Self-gravitating matter in 3D: 11 spin-polarized fermions

In the 3D continuum, with ħ = G = m = 1, 11 spin-polarized fermions have H = Σ pᵢ²/2 − Σ 1/rᵢⱼ, with 55 pairs. Bound the lowest energy E at zero total momentum.

Final and intermediate bounds are rounded outwards (lower ones down, upper ones up). Gaps come from the printed bounds.

1. Pairs. Since Σ pᵢ² = Σ (pᵢ − pⱼ)²/11, H is 2/11 of a sum over pairs of −∇² − 11/(2r), whose lowest even and odd levels are −121/16 and −121/64. Ignoring the Pauli principle, E ≥ −10·(121/16) = −605/8 ≥ −75.63.
But all pairs are odd in space, and E ≥ −(2/11)(55·(121/64)) = −605/32 ≥ −18.91.

2. Each particle as a nucleus. Following Lévy-Leblond, H = Σᵢ Σⱼ (pⱼ²/20 − 1/(2rᵢⱼ)) over j ≠ i. For each i the other 10 are independent fermions with levels −5/(4n²), where n = 1, 2, 3, … has 1, 4, 9, … orbitals.
For eleven choices of i they fill the shells as 1, 4, 5, and Σ 1/n² = 1 + 4/4 + 5/9 = 23/9.
So E ≥ −(5/4)·(11·(23/9)) = −1265/36 ≥ −35.14.

3. A determinant. Fill the unit oscillator's orbitals, labelled by Cartesian quanta: (0,0,0) (1,0,0) (0,1,0) (0,0,1) (2,0,0) (1,1,0) (1,0,1) (0,2,0) (0,1,1) (0,0,2) (3,0,0) for all spins parallel. The pair distribution follows from the form factors ⟨a|e^(ik·r)|b⟩, quoted without e^(−x/2), where x = k²/2. Each mode contributes the Laguerre polynomial Lₙ(y) on the diagonal, and the squared modulus (m!/n!)y^(n−m)[Lₘ^(n−m)(y)]² between m < n quanta, with y half the square of that component of k.
Averaged over directions, the square of the diagonal form factors' sum is 121 − 132x + 54.4x² − 227x³/21 + 362x⁴/315 − 16x⁵/231 + x⁶/468.
Exchange removes the sum of all squared moduli, 11 + 5.6x² − 44x³/35 + 47x⁴/126 − 5x⁵/231 + x⁶/468.
Halving the rest, Σ⟨e^(ik·rᵢⱼ)⟩ = (55 − 66x + 24.4x² − 1003x³/210 + 163x⁴/420 − x⁵/42)e^(−x). By Fourier transformation, xʲe^(−x) adds to ⟨rˢ⟩ the Gaussian's value times (−s/2)(1 − s/2)…(j − 1 − s/2).
In Σ⟨1/rᵢⱼ⟩ the powers of x count as 1, 1/2, 3/4, 15/8, … times √(2/π), which gives (55 − 33 + 18.3 − 1003/112 + 163/64 − 45/64)·√(2/π) ≥ 26.480.
No particle can lose a quantum, so the centre of mass is in its ground state, and the relative motion has the oscillator energy 18 + 15 = 33, half of it kinetic.
The best dilation gives E ≤ −26.480²/66 ≤ −10.62. Jensen's inequality with Σ⟨rᵢⱼ²⟩ = 363 would have given only −55³/(363·66) ≤ −6.94.

Result: −18.91 ≤ E ≤ −10.62. Relative to the trial state's total binding, 10.62, the gaps are 612% (pairs), 78.1% (even and odd pairs) and 231% (Lévy-Leblond). As bosons in one Gaussian, the 11 would reach −(55·√(2/π))²/30 ≤ −64.19, so the Pauli principle costs at least 45.28.

Second case. With ħ = G = m = 1, 11 fermions (10 up, 1 down) have H = Σ pᵢ²/2 − Σ 1/rᵢⱼ, with 55 pairs.

1. Pairs. Since Σ pᵢ² = Σ (pᵢ − pⱼ)²/11, H is 2/11 of a sum over pairs of −∇² − 11/(2r), whose lowest even and odd levels are −121/16 and −121/64. Ignoring the Pauli principle, E ≥ −10·(121/16) = −605/8 ≥ −75.63.
The swaps of internal states sum to at least the total content (column − row) of the Young diagram with rows 10, 1, which is 45 − 1 = 44. So on average at least 99/2 pairs are odd in space, and E ≥ −(2/11)((11/2)(121/16) + (99/2)(121/64)) = −1573/64 ≥ −24.58.

2. Each particle as a nucleus. Following Lévy-Leblond, H = Σᵢ Σⱼ (pⱼ²/20 − 1/(2rᵢⱼ)) over j ≠ i. For each i the other 10 are independent fermions with levels −5/(4n²), where n = 1, 2, 3, … has 1, 4, 9, … orbitals.
For ten choices of i they fill the shells as 2, 4, 4, and Σ 1/n² = 2 + 4/4 + 4/9 = 31/9.
For one choice of i they fill the shells as 1, 4, 5, and Σ 1/n² = 1 + 4/4 + 5/9 = 23/9.
So E ≥ −(5/4)·(10·(31/9) + 23/9) = −46.25.

3. A determinant. Fill the unit oscillator's orbitals, labelled by Cartesian quanta: (0,0,0) (1,0,0) (0,1,0) (0,0,1) (2,0,0) (1,1,0) (1,0,1) (0,2,0) (0,1,1) (0,0,2) for spin up; (0,0,0) for spin down.
Averaged over directions, the square of the diagonal form factors' sum is 121 − 110x + 36x² − 5x³ + x⁴/4.
Exchange removes the sum of all squared moduli, 10 + 5x² − x³ + x⁴/4 (spin up) and 1 (spin down).
Halving the rest, Σ⟨e^(ik·rᵢⱼ)⟩ = (55 − 55x + 31x²/2 − 2x³)e^(−x).
In Σ⟨1/rᵢⱼ⟩ the powers of x count as 1, 1/2, 3/4, 15/8 times √(2/π), which gives (55 − 55/2 + 93/8 − 15/4)·√(2/π) ≥ 28.225.
No particle can lose a quantum, so the centre of mass is in its ground state, and the relative motion has the oscillator energy 15 + 15 = 30, half of it kinetic.
The best dilation gives E ≤ −28.225²/60 ≤ −13.27. Jensen's inequality with Σ⟨rᵢⱼ²⟩ = 330 would have given only −55³/(330·60) ≤ −8.40.

Result: −24.58 ≤ E ≤ −13.27. Relative to the trial state's total binding, 13.27, the gaps are 470% (pairs), 85.2% (even and odd pairs) and 249% (Lévy-Leblond). As bosons in one Gaussian, the 11 would reach −(55·√(2/π))²/30 ≤ −64.19, so the Pauli principle costs at least 39.61.